Raising a lower bound for paired electrons, a few operators at a time: one B–H σ bond and two B–N π bonds of iminoborane with its B–H3 bond stretched to 1.95 Å

Iminoborane (BH₂N, SMILES B=N), with its B–H3 bond stretched from 1.14 to 1.95 Å. It lies along z. Bond lengths in Å: B–N 1.24. We keep 6 electrons in 6 localized RHF/6-31G orbitals, and freeze the other 8. Filled in the mean field: 1 = σ(B–H3), 2 = πx(B–N), 3 = πy(B–N). Empty: 4 = πx*(B–N), 5 = πy*(B–N), 6 = σ*(B–H3).

We keep only the states in which every orbital is empty or holds a pair (seniority zero), so that each orbital is a pseudospin. Let b_p remove the pair from orbital p, and n_p = b_p†b_p. Operators on different orbitals commute, b_p b_p = 0 and b_p b_p† = 1 − n_p. Then H = Σ ε_p n_p + Σ_(p<q) [V_pq n_p n_q + K_pq (b_p†b_q + b_q†b_p)], where ε is the energy of a pair, V the repulsion of two pairs and K the exchange integral. It is defined by these rounded values, in millihartree, and any others are zero.
ε1 = −3296, ε2 = −4287, ε3 = −4287, ε4 = −3431, ε5 = −3431, ε6 = −2776
V12 = 960, V13 = 960, V14 = 1225, V15 = 1225, V16 = 1620, V23 = 1920, V24 = 1552, V25 = 1643, V26 = 1003, V34 = 1643, V35 = 1552, V36 = 1003, V45 = 1664, V46 = 1281, V56 = 1281
K12 = 6, K13 = 6, K14 = 30, K15 = 30, K16 = 154, K23 = 24, K24 = 117, K25 = 12, K26 = 6, K34 = 12, K35 = 117, K36 = 6, K45 = 19, K46 = 28, K56 = 28

E₀ is the lowest energy of this H for 3 pairs. Leaving out states can only raise the energy, so a lower bound for this H is not one for the whole active space. ⟨H⟩ is linear in the moments, the expectation values of normal-ordered products. As H is real, we can take the state to be real, so that a product and its adjoint have the same moment. Minimizing ⟨H⟩ over all values of the moments that meet a chosen set of necessary conditions is a semidefinite program, and gives a lower bound (the moment or sum-of-squares hierarchy, or bootstrap).

The conditions that we impose are:
- Products of occupations have the moments of some probability distribution over determinants with 3 pairs. Any other moment has the box bounds ±0.5.
- The square O†O has ⟨O†O⟩ ≥ 0 for every real combination O of the operators in a chosen basis, so that their moment matrix ⟨A†B⟩ is positive semidefinite. The basis can hold products of b, b† and n on up to two orbitals. The matrix has a block for each change in the number of pairs: b (with nb), b† (with nb†), b†b (with 1, n and nn), bb and b†b†. A moment enters the program when it first appears in H or in a condition, so a larger basis can bring new unknowns. So we test a candidate on the known part of its matrix, leaving out the operators whose products with it are new moments.

This H is small enough to diagonalize, so we do that first. To make a trial state, we take the main kets of the exact lowest state, and optimize and round their amplitudes. This trial state, which we don't normalize, gives an upper bound. Its kets list the orbitals that hold a pair.
ψ = 100|1 2 3⟩ − 24|2 3 6⟩ − 14|1 3 4⟩ − 14|1 2 5⟩ + 3|3 4 6⟩ + 3|2 5 6⟩ − 2|2 3 4⟩ − 2|2 3 5⟩ + 2|1 4 5⟩
Its energy is U ≈ −8099.259, and its correlation energy, counted from its first ket, is 69. The orbitals hold 1.89, 1.96, 1.96, 0.04, 0.04 and 0.11 electrons. By the gap we mean U minus the lower bound, and by a gain or loss a rise or fall of the lower bound. We also use E₀ to judge our progress and decide when to stop.

We start with an empty basis. The bound is then −8625.

At each step we look for single operators or small groups that would rule out the current minimizer, and shortlist them, mainly by cheap estimates that use ψ. We try each candidate by solving again, and keep the one that raises the bound most per operator. Those that we show or work through are picked afterwards: the winner, and a sample that favours large gains and violations. Choices are made before rounding, and ties or very near ties are broken arbitrarily. Gains, losses and computed bounds follow from the rounded gaps, so a very small gain or loss shows as zero. Moments, matrix entries, weights and other diagnostics are each rounded from unrounded values, so they can disagree in the last digits, or show as zero when small. Numbers are computed in floating point unless they are called proved. Proved bounds are rounded outwards, and the windows between them come from the printed numbers, as do percentages. By the minimizer we mean the optimal moments, taken near their analytic centre if they aren't unique.

The dual solution is a certificate: it writes ⟨H⟩ as the bound plus nonnegative terms, such as weighted squares. A term's slack is its value in ψ, so the slacks add up to the gap and show where the bound, or ψ, falls short. In a tight certificate, an operator's square can therefore have a large weight only if the operator nearly annihilates ψ. A certificate's split into squares isn't unique, so squares that we quote in different places can come from different splits.

Step 1. The gap is 526. We try 12 candidates, and show 8.
(a) The minimizer has ⟨b1†b6⟩ = −0.5 (−0.23 in ψ; coefficient 308 in ⟨H⟩, counting every term with this moment), ⟨n6⟩ = 0 and ⟨n1n6⟩ = 0. For O = b1†b6 + 0.4,
⟨O†O⟩ = [⟨n6⟩ − ⟨n1n6⟩] + 0.16 + 0.8⟨b1†b6⟩ = 0.00 + 0.16 − 0.40 = −0.24, against 0.033 in ψ.
Adding the constant and b1†b6 would constrain ⟨b1†b6⟩, whose box-bound term has slack 84. They gain 115.
(b) The minimizer has ⟨n1⟩ = 1. For O = b1†b6 + 0.4 n1,
⟨O†O⟩ = [⟨n6⟩ − ⟨n1n6⟩] + 0.16⟨n1⟩ + 0.8⟨b1†b6⟩ = 0.00 + 0.16 − 0.40 = −0.24, against 0.025 in ψ.
Adding n1 and b1†b6 would constrain ⟨b1†b6⟩, whose box-bound term has slack 84. They gain 117.
(c) For O = b6 + 0.4 b1,
⟨O†O⟩ = ⟨n6⟩ + 0.16⟨n1⟩ + 0.8⟨b1†b6⟩ = 0.00 + 0.16 − 0.40 = −0.24, against 0.025 in ψ.
Adding b1 and b6 would constrain ⟨b1†b6⟩, whose box-bound term has slack 84. They gain 117.
Gains from other candidates: b6†b1 and n6 → 117; b4, b5 and b6 → 75; b1†, b2† and b3† → 36; b6† and n6b1† → 117; n1b6† and n6b1† → 117.
We keep n1 and b1†b6. To see why b1†b6 and n1 go together, note that b1†b6|2 3 6⟩ = n1|1 2 3⟩. These kets have amplitudes −24 and 100 in ψ, so they cancel in b1†b6 + 0.24 n1. Its square averages to 0.00004 in ψ, against 0.054 for b1†b6 alone. The new certificate has n1 in the square of b1†b6 + 0.24 n1, with weight 643, and its cross terms with n1 supply all of the coefficient 308 of ⟨b1†b6⟩ in ⟨H⟩.

Step 2. The gap is 409. We try 14 candidates, and show 8.
(a) The minimizer has ⟨b4†b6⟩ = −0.5 (0.00 in ψ; coefficient 56 in ⟨H⟩), ⟨b5†b6⟩ = −0.5 (0.00 in ψ; coefficient 56 in ⟨H⟩), ⟨b4†b5⟩ = −0.5 (0.00 in ψ; coefficient 38 in ⟨H⟩), ⟨n4⟩ = 0, ⟨n5⟩ = 0 and ⟨n6⟩ = 0.05. For O = b4 + b5 + b6,
⟨O†O⟩ = ⟨n4⟩ + ⟨n5⟩ + ⟨n6⟩ + 2⟨b4†b5⟩ + 2⟨b4†b6⟩ + 2⟨b5†b6⟩ = 0.00 + 0.00 + 0.05 − 1.00 − 1.00 − 1.00 = −2.95, against 0.11 in ψ.
Adding b4, b5 and b6 would constrain ⟨b4†b6⟩, ⟨b5†b6⟩ and ⟨b4†b5⟩, whose box-bound terms have slack 28 + 28 + 19 = 75. They gain 75.
(b) The minimizer has ⟨b2†b4⟩ = −0.5 (−0.14 in ψ; coefficient 234 in ⟨H⟩), ⟨n2⟩ = 1 and ⟨n2n4⟩ = 0. For O = b2†b4 + 0.4 n2,
⟨O†O⟩ = [⟨n4⟩ − ⟨n2n4⟩] + 0.16⟨n2⟩ + 0.8⟨b2†b4⟩ = 0.00 + 0.16 − 0.40 = −0.24, against 0.067 in ψ.
Adding n2 and b2†b4 would bring in the new moments ⟨n1b2†b4⟩, ⟨n2b1†b6⟩ and ⟨b1†b4†b2b6⟩, and constrain ⟨b2†b4⟩, whose box-bound term has slack 85. They gain 101, though neither helps alone.
(c) For O = b4 + 0.4 b2,
⟨O†O⟩ = ⟨n4⟩ + 0.16⟨n2⟩ + 0.8⟨b2†b4⟩ = 0.00 + 0.16 − 0.40 = −0.24, against 0.067 in ψ.
Adding b2 and b4 would constrain ⟨b2†b4⟩, whose box-bound term has slack 85. They gain 99.
Gains from other candidates: b1†, b2† and b3† → 36; b2†, b3† and b4† → 135; b4† and n4b2† → 101; b5† and n5b3† → 101; n2b4† and n4b2† → 101.
We keep n2 and b2†b4. Note that b2†b4|1 3 4⟩ = n2|1 2 3⟩. These kets have amplitudes −14 and 100 in ψ, so they cancel in b2†b4 + 0.14 n2. Its square averages to 0.00004 in ψ, against 0.019 for b2†b4 alone. The new certificate has n2 in the square of b2†b4 + 0.14 n2, with weight 860, and its cross terms with n2 supply all of the coefficient 234 of ⟨b2†b4⟩ in ⟨H⟩.

Step 3. The gap is 308. We try 14 candidates, and show 8.
(a) The minimizer has ⟨b3†b5⟩ = −0.5 (−0.14 in ψ; coefficient 234 in ⟨H⟩), ⟨n3⟩ = 1, ⟨n5⟩ = 0 and ⟨n3n5⟩ = 0. For O = b3†b5 + 0.4 n3,
⟨O†O⟩ = [⟨n5⟩ − ⟨n3n5⟩] + 0.16⟨n3⟩ + 0.8⟨b3†b5⟩ = 0.00 + 0.16 − 0.40 = −0.24, against 0.067 in ψ.
Adding n3 and b3†b5 would bring in 6 new moments, and constrain ⟨b3†b5⟩, whose box-bound term has slack 85. They gain 101, though neither helps alone.
(b) The minimizer has ⟨b4†b5⟩ = −0.5 (0.00 in ψ; coefficient 38 in ⟨H⟩), ⟨b3†b4⟩ = −0.5 (0.00 in ψ; coefficient 24 in ⟨H⟩) and ⟨n4⟩ = 0.02. For O = b4 + b5 + 0.6 b3,
⟨O†O⟩ = ⟨n4⟩ + ⟨n5⟩ + 0.36⟨n3⟩ + 2⟨b4†b5⟩ + 1.2⟨b3†b4⟩ + 1.2⟨b3†b5⟩ = 0.02 + 0.00 + 0.36 − 1.00 − 0.60 − 0.60 = −1.82, against 0.23 in ψ.
Adding b3, b4 and b5 would constrain ⟨b3†b5⟩, ⟨b4†b5⟩ and ⟨b3†b4⟩, whose box-bound terms have slack 85 + 19 + 12 = 116. They gain 128.
(c) The minimizer has ⟨b5†b6⟩ = −0.5 (0.00 in ψ; coefficient 56 in ⟨H⟩), ⟨b3†b6⟩ = −0.5 (0.00 in ψ; coefficient 12 in ⟨H⟩) and ⟨n6⟩ = 0.05. For O = b5 + b6 + 0.6 b3,
⟨O†O⟩ = ⟨n5⟩ + ⟨n6⟩ + 0.36⟨n3⟩ + 2⟨b5†b6⟩ + 1.2⟨b3†b5⟩ + 1.2⟨b3†b6⟩ = 0.00 + 0.05 + 0.36 − 1.00 − 0.60 − 0.60 = −1.79, against 0.27 in ψ.
Adding b3, b5 and b6 would constrain ⟨b3†b5⟩, ⟨b5†b6⟩ and ⟨b3†b6⟩, whose box-bound terms have slack 85 + 28 + 6 = 119. They gain 133.
Gains from other candidates: b1†b2 → 6; b1†b4 → 24; b2†b1 → 6; b2†, b3† and b5† → 133; b5† and n5b3† → 101.
We keep n3 and b3†b5. Note that b3†b5|1 2 5⟩ = n3|1 2 3⟩. These kets have amplitudes −14 and 100 in ψ, so they cancel in b3†b5 + 0.14 n3. Its square averages to 0.00004 in ψ, against 0.019 for b3†b5 alone. The new certificate has n3 in the square of b3†b5 + 0.14 n3, with weight 860, and its cross terms with n3 supply all of the coefficient 234 of ⟨b3†b5⟩ in ⟨H⟩.

Step 4. The gap is 206.5. We try 20 candidates, and show 13.
Terms with most slack, taking at most one from each block: 60(0.5 + ⟨b1†b4⟩) has 29; 60(0.5 + ⟨b1†b5⟩) has 29; 56(0.5 + ⟨b4†b6⟩) has 28.
(a) The minimizer has ⟨b1†b2⟩ = −0.5 (0.00 in ψ; coefficient 12 in ⟨H⟩), ⟨n1⟩ = 0.95, ⟨n2⟩ = 0.98 and ⟨n1n2⟩ = 0.93. For O = b2†b1 + 0.7 n2 − 0.5 n1,
⟨O†O⟩ = [⟨n1⟩ − ⟨n1n2⟩] + 0.49⟨n2⟩ + 0.25⟨n1⟩ + 1.4⟨b1†b2⟩ − 0.7⟨n1n2⟩ = 0.02 + 0.48 + 0.24 − 0.70 − 0.65 = −0.61, against 0.090 in ψ.
Adding b2†b1 would bring in the new moments ⟨n3b1†b2⟩, ⟨n2b1†b4⟩ and ⟨b1†b3†b2b5⟩, and constrain ⟨b1†b4⟩ and ⟨b1†b2⟩, whose box-bound terms have slack 29 + 6 = 35. It gains 5.9.
(b) The minimizer has ⟨b4†b6⟩ = −0.5 (0.00 in ψ; coefficient 56 in ⟨H⟩), ⟨b5†b6⟩ = −0.5 (0.00 in ψ; coefficient 56 in ⟨H⟩), ⟨b4†b5⟩ = −0.5 (0.00 in ψ; coefficient 38 in ⟨H⟩), ⟨n4⟩ = 0.02, ⟨n5⟩ = 0.02 and ⟨n6⟩ = 0.05. For O = b4 + b5 + b6,
⟨O†O⟩ = ⟨n4⟩ + ⟨n5⟩ + ⟨n6⟩ + 2⟨b4†b5⟩ + 2⟨b4†b6⟩ + 2⟨b5†b6⟩ = 0.02 + 0.02 + 0.05 − 1.00 − 1.00 − 1.00 = −2.91, against 0.11 in ψ.
Adding b4, b5 and b6 would constrain ⟨b4†b6⟩, ⟨b5†b6⟩ and ⟨b4†b5⟩, whose box-bound terms have slack 28 + 28 + 19 = 75. They gain 72.1.
(c) The minimizer has ⟨b2†b3⟩ = −0.5 (0.00 in ψ; coefficient 48 in ⟨H⟩), ⟨n3⟩ = 0.98 and ⟨n2n3⟩ = 0.96. For O = b2†b3 + 0.4 n2,
⟨O†O⟩ = [⟨n3⟩ − ⟨n2n3⟩] + 0.16⟨n2⟩ + 0.8⟨b2†b3⟩ = 0.02 + 0.16 − 0.40 = −0.22, against 0.18 in ψ.
Adding b2†b3 would bring in the new moments ⟨n1b2†b3⟩, ⟨b1†b3†b2b6⟩ and ⟨n2b3†b4⟩, and constrain ⟨b2†b3⟩ and ⟨b3†b4⟩, whose box-bound terms have slack 24 + 12 = 36. It gains 22.8.
Gains from other candidates: b1†b3 → 5.5; b1†b5 → 23.6; b2†b5 → 11.7; b3†b2 → 22.8; b3†b4 → 11.7; b6†b4 and n6 → 26.2; b1, b4 and b5 → 62.4; b1, b5 and b6 → 51.3; b4 and b6 → 26.2; n4b6† and n6b4† → 26.2.
We keep b4, b5 and b6.

Step 5. The gap is 134.4. We try 21 candidates, and show 11.
Slack in each block or other part of the certificate, leaving out any that rounds to zero: box bounds 130, determinants 1, b 3.
(a) The minimizer has ⟨b2†b6⟩ = −0.5 (0.00 in ψ; coefficient 12 in ⟨H⟩), ⟨b3†b6⟩ = −0.5 (0.00 in ψ; coefficient 12 in ⟨H⟩), ⟨b2†b3⟩ = −0.5 (0.00 in ψ; coefficient 48 in ⟨H⟩), ⟨n1⟩ = 0.94, ⟨n2⟩ = 0.98, ⟨n3⟩ = 0.98, ⟨n6⟩ = 0.06, ⟨b1†b2⟩ = −0.5, ⟨b1†b3⟩ = −0.5 and ⟨b1†b6⟩ = −0.24. For O = b6 + 0.6 b2 + 0.6 b3 + 0.5 b1,
⟨O†O⟩ = ⟨n6⟩ + 0.36⟨n2⟩ + 0.36⟨n3⟩ + 0.25⟨n1⟩ + 1.2⟨b2†b6⟩ + 1.2⟨b3†b6⟩ + ⟨b1†b6⟩ + 0.72⟨b2†b3⟩ + 0.6⟨b1†b2⟩ + 0.6⟨b1†b3⟩ = 1.00 (diagonal) − 2.40 (cross terms) = −1.40, against 0.77 in ψ.
Adding b1, b2 and b3 would constrain ⟨b1†b4⟩, ⟨b1†b5⟩, ⟨b2†b3⟩, ⟨b2†b5⟩ and 5 more, whose box-bound terms have slack 29 + 29 + 24 + 12 + 36 = 130. They gain 110.2, and separately they gain 50.4, 17.4 and 17.4.
(b) The minimizer has ⟨n2n3⟩ = 0.96. For O = b3†b2 + 0.8 n3 − 0.5 n2,
⟨O†O⟩ = [⟨n2⟩ − ⟨n2n3⟩] + 0.64⟨n3⟩ + 0.25⟨n2⟩ + 1.6⟨b2†b3⟩ − 0.8⟨n2n3⟩ = 0.02 + 0.63 + 0.25 − 0.80 − 0.77 = −0.67, against 0.12 in ψ.
Adding b3†b2 would bring in the new moments ⟨n1b2†b3⟩, ⟨b1†b2†b3b6⟩ and ⟨n3b2†b5⟩, and constrain ⟨b2†b3⟩ and ⟨b2†b5⟩, whose box-bound terms have slack 24 + 12 = 36. It gains 22.7.
Gains from other candidates: b1†b4 → 21.3; b1†b5 → 21.3; b2†b6 → 4.6; b1 → 50.4; b1 and b2 → 79.1; b1 and b3 → 79.1; b2 → 17.4; b1†, b2† and b3† → 34.9; n2b3† and n3b2† → 23.0.
We keep b1. Note that b6|2 3 6⟩ = b1|1 2 3⟩. These kets have amplitudes −24 and 100 in ψ, so they cancel in b6 + 0.24 b1. Its square averages to 0.00004 in ψ, against 0.054 for b6 alone. The new certificate has b1 in the square of b6 + 0.56 b4 + 0.56 b5 + 0.4 b1, with weight 132, and its cross terms with b1 supply all of the coefficient 60 of ⟨b1†b4⟩ in ⟨H⟩.

Step 6. The gap is 84.0. We try 28 candidates, and show 10.
Slack by part: box bounds 72, determinants 1, b†b 1, b 10.
Terms with most slack: 48(0.5 + ⟨b2†b3⟩) has 24; 24(0.5 + ⟨b2†b5⟩) has 12.
(a) The minimizer has ⟨b3†b4⟩ = −0.5 (0.00 in ψ; coefficient 24 in ⟨H⟩), ⟨b3†b6⟩ = −0.5 (0.00 in ψ; coefficient 12 in ⟨H⟩), ⟨n3⟩ = 0.98, ⟨n4⟩ = 0.02, ⟨n6⟩ = 0.05 and ⟨b4†b6⟩ = 0.03. For O = b4 + 0.9 b6 + 0.7 b3,
⟨O†O⟩ = ⟨n4⟩ + 0.81⟨n6⟩ + 0.49⟨n3⟩ + 1.8⟨b4†b6⟩ + 1.4⟨b3†b4⟩ + 1.26⟨b3†b6⟩ = 0.02 + 0.04 + 0.48 + 0.05 − 0.70 − 0.63 = −0.74, against 0.55 in ψ.
Adding b3 would constrain ⟨b3†b4⟩, ⟨b1†b3⟩ and ⟨b3†b6⟩, whose box-bound terms have slack 12 + 6 + 6 = 24. It gains 28.7.
(b) The minimizer has ⟨b2†b6⟩ = −0.5 (0.00 in ψ; coefficient 12 in ⟨H⟩), ⟨b2†b3⟩ = −0.5 (0.00 in ψ; coefficient 48 in ⟨H⟩), ⟨n1⟩ = 0.95, ⟨n2⟩ = 0.98, ⟨b1†b2⟩ = −0.5, ⟨b1†b3⟩ = −0.5 and ⟨b1†b6⟩ = −0.21. For O = b6 + 0.6 b2 + 0.6 b3 + 0.5 b1,
⟨O†O⟩ = ⟨n6⟩ + 0.36⟨n2⟩ + 0.36⟨n3⟩ + 0.25⟨n1⟩ + 1.2⟨b2†b6⟩ + 1.2⟨b3†b6⟩ + ⟨b1†b6⟩ + 0.72⟨b2†b3⟩ + 0.6⟨b1†b2⟩ + 0.6⟨b1†b3⟩ = 0.99 (diagonal) − 2.37 (cross terms) = −1.38, against 0.77 in ψ.
Adding b2 and b3 would constrain ⟨b2†b3⟩, ⟨b2†b5⟩, ⟨b3†b4⟩, ⟨b1†b2⟩ and 3 more, whose box-bound terms have slack 24 + 12 + 12 + 6 + 18 = 72. They gain 59.8, and separately they gain 28.7 and 28.7.
Gains from other candidates: b1†b3 → 5.4; b1†b4 → 0.3; b2†b3 → 22.4; b2†b6 → 4.4; b3†b2 → 22.4; b2 → 28.7; b2† and n2b3† → 22.7; n2b3† and n3b2† → 22.7.
We keep b2 and b3. Note that b4|1 3 4⟩ = b2|1 2 3⟩. These kets have amplitudes −14 and 100 in ψ, so they cancel in b4 + 0.14 b2. Its square averages to 0.00041 in ψ, against 0.019 for b4 alone. The new certificate has b2 in the square of b4 + 0.15 b2 + 0.11 b5 + 0.06 b1 + …, with weight 713, and its cross terms with b2 supply 213 of the coefficient 234 of ⟨b2†b4⟩ in ⟨H⟩.

Step 7. The gap is 24.18. We try 31 candidates, and show 10.
(a) The minimizer has ⟨b2†b3⟩ = −0.5 (0.00 in ψ; coefficient 48 in ⟨H⟩), ⟨n2⟩ = 0.99, ⟨n3⟩ = 0.99 and ⟨n2n3⟩ = 0.97. For O = b2†b3 + 0.8 n2 − 0.5 n3,
⟨O†O⟩ = [⟨n3⟩ − ⟨n2n3⟩] + 0.64⟨n2⟩ + 0.25⟨n3⟩ + 1.6⟨b2†b3⟩ − 0.8⟨n2n3⟩ = 0.02 + 0.63 + 0.25 − 0.80 − 0.78 = −0.68, against 0.12 in ψ.
Adding b2†b3 would bring in the new moments ⟨n1b2†b3⟩, ⟨b1†b3†b2b6⟩ and ⟨n2b3†b4⟩, and constrain ⟨b2†b3⟩, whose box-bound term has slack 20.0. It gains 20.03.
(b) For O = n2b3† + n3b2†,
⟨O†O⟩ = [⟨n2⟩ − ⟨n2n3⟩] + [⟨n3⟩ − ⟨n2n3⟩] + 2⟨b2†b3⟩ = 0.02 + 0.02 − 1.00 = −0.96, against 0.04 in ψ.
Adding n2b3† and n3b2† would constrain ⟨b2†b3⟩, whose box-bound term has slack 20.0. They gain 20.31.
(c) For O = b3†b2 + 0.8 n3 − 0.5 n2,
⟨O†O⟩ = [⟨n2⟩ − ⟨n2n3⟩] + 0.64⟨n3⟩ + 0.25⟨n2⟩ + 1.6⟨b2†b3⟩ − 0.8⟨n2n3⟩ = 0.02 + 0.63 + 0.25 − 0.80 − 0.78 = −0.68, against 0.12 in ψ.
Adding b3†b2 would bring in the new moments ⟨n1b2†b3⟩, ⟨b1†b2†b3b6⟩ and ⟨n3b2†b5⟩, and constrain ⟨b2†b3⟩, whose box-bound term has slack 20.0. It gains 20.03.
Gains from other candidates: b1†b3 → 0.87; n1b3 → 0.64; n2b1 → 0.78; n2b3 → 15.55; b1†, b2† and b3† → 22.34; b2† and b3† → 20.31; b2† and n2b3† → 20.31.
We keep b2†b3.

In tables, O combines the new operators, and perhaps some already in the basis, so that its square has a negative average at the minimizer.

Step 8. The gap is 4.15. We try 31 candidates, and show 6.
Slack by part: box bounds 1.93, determinants 0.47, b†b 1.14, b 0.61.
Terms with most slack: the square of b2†b3 + 0.72 n2 − 0.71 n3 + … with weight 29 has 1.1; 2.0(0.5 + ⟨b1†b3⟩) has 1.0; 1.8(0.5 + ⟨b1†b2⟩) has 0.9.
add | O | ⟨O†O⟩ | in ψ | gain
b1†b2 | b1†b2 + 0.8 n1 − 0.6 n2 | −0.68 | 0.13 | 0.83
b1†b3 | b1†b3 + 0.8 n1 − 0.6 n3 | −0.68 | 0.13 | 0.91
b3†b1 | b3†b1 + 0.7 n3 − 0.5 n1 | −0.62 | 0.090 | 0.96
n1b3 | b3 − 0.9 n1b3 + 0.5 b1 | −0.20 | 0.30 | 0.71
n3b1 | b1 − 0.9 n3b1 + 0.5 b3 | −0.23 | 0.28 | 0.75
n1b3†, n3b1† | n1b3† + n3b1† | −0.93 | 0.077 | 0.97
We keep b3†b1.

Step 9. The gap is 3.19. We try 31 candidates, and show 7.
add | O | ⟨O†O⟩ | in ψ | gain
b1†b2 | b1†b2 + 0.8 n1 − 0.6 n2 | −0.68 | 0.13 | 0.87
b2†b1 | b2†b1 + 0.7 n2 − 0.5 n1 | −0.62 | 0.090 | 0.94
n2b1 | b1 − 0.9 n2b1 + 0.5 b2 | −0.23 | 0.28 | 0.67
b1†, b2† | b1† + b2† | −0.93 | 0.079 | 0.87
b1†, n1b2† | b1† + n1b2† | −0.93 | 0.078 | 0.87
b2†, n2b1† | b2† + n2b1† | −0.93 | 0.078 | 0.87
n1b2†, n2b1† | n1b2† + n2b1† | −0.93 | 0.077 | 0.87
We keep b2†b1. The new certificate has b2†b1 in the square of b3†b1 + 0.88 b2†b1 + 0.55 b2†b3 + 0.54 n2 + …, with weight 2.0, and its cross terms with b2†b1 supply 1.9 of the coefficient 12 of ⟨b1†b2⟩ in ⟨H⟩.

With 15 operators added, the bound is −8101.508 and the gap is 2.249. We stop here to keep the program small.

Gains from completing one block: b†b → 1.991; b → 1.602; b† → 1.988; bb → 0.001; b†b† → 0.498.
Putting every allowed operator into the basis would leave a gap of 0.258.

To see which of the first 8 choices still matter, we take each out of the final basis in turn:
operators | gain when added | loss if removed now
n1, b1†b6 | 117 | 0.470
n2, b2†b4 | 101 | 22.44
n3, b3†b5 | 101 | 3.63
b4, b5, b6 | 72.1 | 169.6
b1 | 50.4 | 60.1
b2, b3 | 59.8 | 47.9
b2†b3 | 20.03 | 19.99
b3†b1 | 0.96 | 1.03

For a proof in whole numbers, we take the conditions that we chose, and leave out operators or split blocks wherever that loses little. We then search for whole numbers near their sum-of-squares certificate for 10⟨H⟩, by lattice reduction and simulated annealing, having found nothing good enough for 4⟨H⟩. Each Gram matrix Z below is given by its lower triangle. It is positive semidefinite, since in Gaussian elimination every pivot is positive, and so Σ Z_AB ⟨A†B⟩ ≥ 0.

b3†b5: 1529
b2†b4: 0 1011
b2†b3: 0 0 293
n2: 0 142 210 176
n3: 228 0 −186 −137 160
b3†b1: 0 0 13 11 0 31
b2†b1: 0 0 11 9 0 21 26
n1: 0 0 −21 −17 9 −11 −9 8
Pivots: 1529, 1011, 293, 5.5, 5.5, 14, 11, 0.02

b4: 7117
b5: 190 6904
b6: 280 280 6433
b1: 300 300 1540 384
b2: 1028 120 60 51 150
b3: 120 942 60 49 30 130
Pivots: 7117, 6899, 6411, 0.21, 0.23, 0.13

Subtract the averages of all these from 10⟨H⟩. For example, these coefficients of 10⟨H⟩ split as follows:
⟨b1†b2⟩: 120 = 18 (b†b) + 102 (b)
⟨b1†b3⟩: 120 = 22 (b†b) + 98 (b)
⟨b1†b4⟩: 600 = 600 (b)
⟨b1†b5⟩: 600 = 600 (b)
⟨b1†b6⟩: 3080 = 3080 (b)
⟨b2†b4⟩: 2340 = 284 (b†b) + 2056 (b)
⟨b3†b5⟩: 2340 = 456 (b†b) + 1884 (b)
⟨b4†b6⟩: 560 = 560 (b)
⟨b5†b6⟩: 560 = 560 (b)
The part of the remainder that has only occupations is −33409⟨n1⟩ − 43196⟨n2⟩ − 43453⟨n3⟩ − 42438⟨n4⟩ − 42743⟨n5⟩ − 34193⟨n6⟩ + 9660⟨n1n2⟩ + 9613⟨n1n3⟩ + 12250⟨n1n4⟩ + 12250⟨n1n5⟩ + 16200⟨n1n6⟩ + 19767⟨n2n3⟩ + 16531⟨n2n4⟩ + 16430⟨n2n5⟩ + 10030⟨n2n6⟩ + 16430⟨n3n4⟩ + 17049⟨n3n5⟩ + 10030⟨n3n6⟩ + 16640⟨n4n5⟩ + 12810⟨n4n6⟩ + 12810⟨n5n6⟩.
Its lowest values on determinants are −81018 on n1n2n3, −81015 on n2n3n6, −81008 on n1n2n5, −81007 on n1n3n4, −80862 on n2n5n6 and −80814 on n3n4n6.
Every other moment cancels.
So E₀ ≥ −81018/10. The computed bound was −8101.508, so this shorter proof gives up 0.292.

With the trial state, we have proved −8101.800 ≤ E₀ ≤ −8099.259, a window of 2.541, or 3.7% of ψ's correlation energy. Our earlier diagonalization gave E₀ ≈ −8099.517, so the lower bound is off by 2.283 and the upper by 0.258.